Certified correlations of the spin-½ Heisenberg chain with a field along z and a three-spin term

Each site n ∈ ℤ has a spin Sₙ of length ½ (ħ = 1), and

H = Σₙ [Sₙ·Sₙ₊₁ − 1.5 Sᶻₙ + 0.5 (SˣₙSᶻₙ₊₁Sˣₙ₊₂ + SʸₙSᶻₙ₊₁Sʸₙ₊₂)].

Bound the mean of O = SᶻₙSᶻₙ₊₁, averaged over n, in every ground state, and then other correlations.

Bounds are rounded outwards (lower ones down, upper ones up). Widths come from the printed bounds.

The spectrum of O runs from −0.25 to 0.25. A matrix-product state of bond dimension χ = 48 has energy at most U = −0.5571 per site. A ground state of H is a trial state for H + tΣₙO, so if that operator's energy is at least L(t), then t⟨O⟩ ≥ L(t) − U.

For t = 0.5, that operator is the sum of the translates of

K = 0.27 S₁·S₂ + 0.46 S₂·S₃ + 0.27 S₃·S₄ − 0.18 Sᶻ₁ − 0.57 Sᶻ₂ − 0.57 Sᶻ₃ − 0.18 Sᶻ₄ + 0.25 (Sˣ₁Sᶻ₂Sˣ₃ + Sʸ₁Sᶻ₂Sʸ₃) + 0.25 (Sˣ₂Sᶻ₃Sˣ₄ + Sʸ₂Sᶻ₃Sʸ₄) + 0.1 Sᶻ₁Sᶻ₂ + 0.3 Sᶻ₂Sᶻ₃ + 0.1 Sᶻ₃Sᶻ₄.

The lowest sectors of K begin at −0.620 for total Sᶻ = 0, −0.622 for 1 and −0.375 for 2. So ⟨O⟩ ≥ (−0.622 + 0.5571)/0.5 ≥ −0.130.

For t = −0.25, take

K = 0.5 S₁·S₂ + 0.5 S₂·S₃ − 0.32 Sᶻ₁ − 0.86 Sᶻ₂ − 0.32 Sᶻ₃ + 0.5 (Sˣ₁Sᶻ₂Sˣ₃ + Sʸ₁Sᶻ₂Sʸ₃) − 0.125 Sᶻ₁Sᶻ₂ − 0.125 Sᶻ₂Sᶻ₃.

The sectors of K begin at 0.9375 for total Sᶻ = −3/2, −0.461 for −½, −0.563 for ½ and −0.5625 for 3/2. So ⟨O⟩ ≤ (−0.563 + 0.5571)/(−0.25) ≤ 0.024.

Averaged over translations, any state's density matrix on S₁…S₇ has equal marginals on its first and last six spins. Minimizing the energy over all such matrices, at round values of t picked with hindsight from the optimization below, gives:

t | L(t) | ⟨O⟩
−0.5 | −0.626 | ≤ 0.138
−0.2 | −0.5590 | ≤ 0.010
−0.1 | −0.5596 | ≤ 0.025
0.1 | −0.5673 | ≥ −0.102
0.2 | −0.5743 | ≥ −0.086
0.5 | −0.606 | ≥ −0.098

With t optimized for each side, and shown rounded, the interval closes as follows. Each row rests on separate certificates, which are not printed. Widths are fractions of the operator's spectral range.

cluster | L(0) | best t (lower, upper) | ⟨O⟩ | width | time
S₁S₂S₃ | −0.584 | 0.74, −0.25 | −0.153 to 0.022 | 35% | 0.04 s
S₁…S₄ | −0.568 | 0.4126, −0.25 | −0.126 to 0.022 | 30% | 0.06 s
S₁…S₅ | −0.5652 | 0.29, −0.176 | −0.124 to 0.015 | 28% | 0.08 s
S₁…S₆ | −0.5650 | 0.41, −0.171 | −0.099 to 0.009 | 22% | 0.1 s
S₁…S₇ | −0.5629 | 0.219, −0.17 | −0.086 to 0.008 | 19% | 0.3 s

Without any U, S₁…S₇ allows −0.25 to 0.25; with U = −0.512 (χ = 1), −0.162 to 0.203; with U = −0.5526 (χ = 2), −0.103 to 0.032.

The same method bounds other means. The last two columns, from the density matrix that gives L(0) and from the trial state, are uncertified.

operator | spectral range | proved on S₁…S₇ | width | at L(0) | trial state
Sₙ·Sₙ₊₁ | 1 | −0.361 to −0.213 | 15% | −0.281 | −0.275
Sᶻₙ | 1 | 0.152 to 0.257 | 11% | 0.214 | 0.211
SˣₙSᶻₙ₊₁Sˣₙ₊₂ + SʸₙSᶻₙ₊₁Sʸₙ₊₂ | 0.5 | 0.054 to 0.089 | 7.0% | 0.080 | 0.068
SᶻₙSᶻₙ₊₁ | 0.5 | −0.086 to 0.008 | 19% | −0.032 | −0.034
SˣₙSˣₙ₊₁ + SʸₙSʸₙ₊₁ | 1 | −0.280 to −0.218 | 6.2% | −0.249 | −0.241
SᶻₙSᶻₙ₊₂ | 0.5 | −0.014 to 0.033 | 9.4% | 0.005 | 0.014
SˣₙSˣₙ₊₂ + SʸₙSʸₙ₊₂ | 1 | 0.111 to 0.204 | 9.3% | 0.166 | 0.145
SᶻₙSᶻₙ₊₃ | 0.5 | 0.032 to 0.090 | 12% | 0.063 | 0.060
SˣₙSˣₙ₊₃ + SʸₙSʸₙ₊₃ | 1 | −0.168 to −0.028 | 14% | −0.100 | −0.079

The signs of ⟨SᶻₙSᶻₙ₊₁⟩ and ⟨SᶻₙSᶻₙ₊₂⟩ stay open.